The lowest level of charges 4 and 3 in a plane at R = 0.09, by local energies

In atomic units and in the 2D continuum, one electron has h = −∇²/2 − 4/r₁ − 3/r₂, with the two centres fixed 0.09 apart. Bound its lowest energy E.

Final and intermediate bounds are rounded outwards (lower ones down, upper ones up), with their coefficients and those of P rounded in the safe direction. Gaps come from the printed bounds.

1. The united atom. Giving the centres 4/7 and 3/7 of the kinetic energy makes h an average of two atoms of charge 7, whose lowest level here has n = 1/2: E ≥ −7²/(1/2) = −98.

2. Separation. Put ξ = (r₁ + r₂)/0.09, η = (r₂ − r₁)/0.09, x = (1 − η)/2 and ψ = (ξ + c)^σ·e^(βη − pξ)P(x), with σ = 0.63/(2p) − 1/2. Then hψ/ψ + 2p²/0.09² = (GP/P − f)/(2r₁r₂), where y = 1/(ξ + c),
f = σ[2pc + σ − 2(p(c² − 1) + c(σ − 1/2))y + (σ − 1)(c² − 1)y²] and GP = x(1 − x)(4(p² − β²)P + 4βP′ − P″) + (1 − 2x)((β − 0.09)P − (1/2)P′).
By Barta's inequality, P > 0 and GP ≥ P·max f prove that h is at least −2p²/R², with R the distance between the centres. P comes from the power series, and a polynomial is nonnegative on [0, 1] if its coefficients' running sums are.
At p = 0.548, σ = 0.63/1.096 − 1/2 ≈ 0.074818, and c = 1.3 gives f ≤ 0.1122 + 0.0262y − 0.0477y² ≤ 0.1158 for 0 < y ≤ 1/2.3.
With β = 0.1, P = 1 − 0.22x + 0.28x² has GP − 0.1158P = 0.0042 + 0.016492x − 0.00990752x² + 0.351008x³ − 0.32514048x⁴, with running sums 0.0042, 0.020692, 0.01078448, 0.36179248, 0.036652.
So E ≥ −2·0.548²/0.09² ≥ −74.150.
At p = 0.5346, σ = 0.63/1.0692 − 1/2 ≈ 0.089226, and c = 1.26 gives f ≤ 0.12817 + 0.03631y − 0.04775y² ≤ 0.13508 for 0 < y ≤ 1/2.26.
With β = 0.1, P = 1 − 0.25016x + 0.25475x² − 0.01109x³ + 0.01688x⁴ has GP − 0.13508P = 0.0000046528x + 0.0000157598176x² + 0.0000651134224x³ + 0.0152347815424x⁴ + 0.0035105862608x⁵ − 0.0186218242432x⁶, with running sums 0, 0.0000046528, 0.0000204126176, 0.00008552604, 0.0153203075824, 0.0188308938432, 0.0002090696.
So E ≥ −2·0.5346²/0.09² ≥ −70.568.
At p = 0.5343, σ = 0.63/1.0686 − 1/2 ≈ 0.089556, and c = 1.26 gives f ≤ 0.12861 + 0.03640y − 0.04791y² ≤ 0.13553 for 0 < y ≤ 1/2.26.
With β = 0.1, P = 1 − 0.2511x + 0.2539x² − 0.0115x³ + 0.0166x⁴ + 0.0005x⁵ + 0.0005x⁶ has GP − 0.13553P = 0.00002 + 0.000186543x − 0.000034613556x² + 0.0000081048x³ + 0.000410360216x⁴ + 0.001008792476x⁵ + 0.000386549044x⁶ − 0.00121x⁷ − 0.00055095298x⁸, with running sums 0.00002, 0.000206543, 0.000171929444, 0.000180034244, 0.00059039446, 0.001599186936, 0.00198573598, 0.00077573598, 0.000224783.
So E ≥ −2·0.5343²/0.09² ≥ −70.489.

3. The reverse inequality. If GP ≤ fP everywhere, ψ is a trial state with energy at most −2p²/0.09². With c = 1.26, p = 0.5306 gives f ≥ 0.134017 + 0.037504y − 0.049884y² ≥ 0.13401.
With β = 0.1, P = 1 − 0.24802x + 0.2499x² − 0.01104x³ + 0.01605x⁴ + 0.00047x⁵ + 0.00049x⁶ + 0.00002x⁷ has GP − 0.13401P = −0.0000255998x − 0.0000329310288x² − 0.0000433921152x³ − 0.0000353516136x⁴ − 0.0001156047304x⁵ − 0.0000263108552x⁶ − 0.0001305572912x⁷ − 0.0005668883568x⁸ − 0.0000217229088x⁹, with running sums 0, −0.0000255998, −0.0000585308288, −0.000101922944, −0.0001372745576, −0.000252879288, −0.0002791901432, −0.0004097474344, −0.0009766357912, −0.0009983587.
So E ≤ −2·0.5306²/0.09² ≤ −69.515.

Result: −70.489 ≤ E ≤ −69.515. Relative to the trial state's total binding, 69.515, the gaps are 41.0% (united atom), 6.7% (P of degree 2), 1.5% (P of degree 4) and 1.4% (P of degree 6). Numerical separation gives −70.439 (uncertified), 0.05 above the lower bound and 0.924 below the upper. At p = 0.5343, the best functions of ξ and η would have max f ≈ 0.135334 and min GP/P ≈ 0.135705 (uncertified), where the proof has 0.13553 for both.
With the centres' own energy 12/0.09, the total lies between 62.844 and 63.819, at least 94.844 above the separated limit −32.

Second case. One electron has h = −∇²/2 − 4/r₁ − 3/r₂, with the two centres fixed 0.18 apart.

1. The united atom. As in the last case.

2. Separation. Put ξ = (r₁ + r₂)/0.18, η = (r₂ − r₁)/0.18, x = (1 − η)/2 and ψ = (ξ + c)^σ·e^(βη − pξ)P(x), with σ = 1.26/(2p) − 1/2. Then hψ/ψ + 2p²/0.18² = (GP/P − f)/(2r₁r₂), where y = 1/(ξ + c),
f = σ[2pc + σ − 2(p(c² − 1) + c(σ − 1/2))y + (σ − 1)(c² − 1)y²] and GP = x(1 − x)(4(p² − β²)P + 4βP′ − P″) + (1 − 2x)((β − 0.18)P − (1/2)P′).
At p = 1.02, σ = 1.26/2.04 − 1/2 ≈ 0.11765, and c = 1 gives f ≤ 0.254 + 0.090y ≤ 0.299 for 0 < y ≤ 1/2.
With β = 0.3, P = 1 − 0.4x + 0.9x² has GP − 0.299P = 0.021 + 0.0532x + 0.85266x² + 2.56608x³ − 3.42144x⁴, with running sums 0.021, 0.0742, 0.92686, 3.49294, 0.0715.
So E ≥ −2·1.02²/0.18² = −578/9 ≥ −64.223.
At p = 0.954, σ = 1.26/1.908 − 1/2 ≈ 0.16038, and c = 1.14 gives f ≤ 0.3746 + 0.0326y − 0.0403y² ≤ 0.3812 for 0 < y ≤ 1/2.14.
With β = 0.3, P = 1 − 0.53x + 0.67x² − 0.02x³ + 0.13x⁴ has GP − 0.3812P = 0.0038 + 0.0029x + 0.00708608x² + 0.1009808x³ + 0.48332384x⁴ − 0.1631304x⁵ − 0.42646032x⁶, with running sums 0.0038, 0.0067, 0.01378608, 0.11476688, 0.59809072, 0.43496032, 0.0085.
So E ≥ −2·0.954²/0.18² = −56.18.
At p = 0.948, σ = 1.26/1.896 − 1/2 ≈ 0.16456, and c = 1.14 gives f ≤ 0.3828 + 0.0324y − 0.0411y² ≤ 0.3892 for 0 < y ≤ 1/2.14.
With β = 0.3, P = 1 − 0.54x + 0.65x² − 0.03x³ + 0.12x⁴ + 0.02x⁵ has GP − 0.3892P = 0.0008 + 0.002184x + 0.00600336x² + 0.08350704x³ − 0.07077888x⁴ + 0.4950384x⁵ − 0.4482816x⁶ − 0.06469632x⁷, with running sums 0.0008, 0.002984, 0.00898736, 0.0924944, 0.02171552, 0.51675392, 0.06847232, 0.003776.
So E ≥ −2·0.948²/0.18² = −12482/225 ≥ −55.476.
At p = 0.9425, σ = 1.26/1.885 − 1/2 ≈ 0.16844, and c = 1.14 gives f ≤ 0.39033 + 0.03221y − 0.04196y² ≤ 0.39652 for 0 < y ≤ 1/2.14.
With β = 0.2, P = 1 − 0.7531x + 0.7604x² − 0.1793x³ + 0.1366x⁴ − 0.008x⁵ + 0.0121x⁶ has GP − 0.39652P = 0.00003 + 0.000002212x + 0.0006254445x² − 0.0003199265x³ + 0.0001658355x⁴ + 0.0010479375x⁵ + 0.030783773x⁶ + 0.0096398225x⁷ − 0.0410580225x⁸, with running sums 0.00003, 0.000032212, 0.0006576565, 0.00033773, 0.0005035655, 0.001551503, 0.032335276, 0.0419750985, 0.000917076.
So E ≥ −2·0.9425²/0.18² ≥ −54.834.

3. The reverse inequality. If GP ≤ fP everywhere, ψ is a trial state with energy at most −2p²/0.18². With c = 1.14, p = 0.9369 gives f ≥ 0.398066 + 0.031980y − 0.042753y² ≥ 0.39806.
With β = 0.2, P = 1 − 0.75612x + 0.74533x² − 0.18103x³ + 0.12956x⁴ − 0.00995x⁵ + 0.01019x⁶ − 0.00034x⁷ has GP − 0.39806P = −0.0000208328x − 0.0000458236128x² + 0.000065795138x³ − 0.0001907425584x⁴ − 0.0000063420004x⁵ + 0.0000519189556x⁶ − 0.0002633730984x⁷ − 0.0333697614132x⁸ + 0.0011393829896x⁹, with running sums 0, −0.0000208328, −0.0000666564128, −0.0000008612748, −0.0001916038332, −0.0001979458336, −0.000146026878, −0.0004093999764, −0.0337791613896, −0.0326397784.
So E ≤ −2·0.9369²/0.18² ≤ −54.184.

Result: −54.834 ≤ E ≤ −54.184. Relative to the trial state's total binding, 54.184, the gaps are 80.9% (united atom), 18.5% (P of degree 2), 3.7% (P of degree 4), 2.4% (P of degree 5) and 1.2% (P of degree 6). Numerical separation gives −54.764 (uncertified). At p = 0.9425, the best functions of ξ and η would have max f ≈ 0.396330 and min GP/P ≈ 0.397626 (uncertified), where the proof has 0.39652 for both.
With the centres' own energy 12/0.18, the total lies between 11.832 and 12.483, at least 43.832 above the separated limit −32.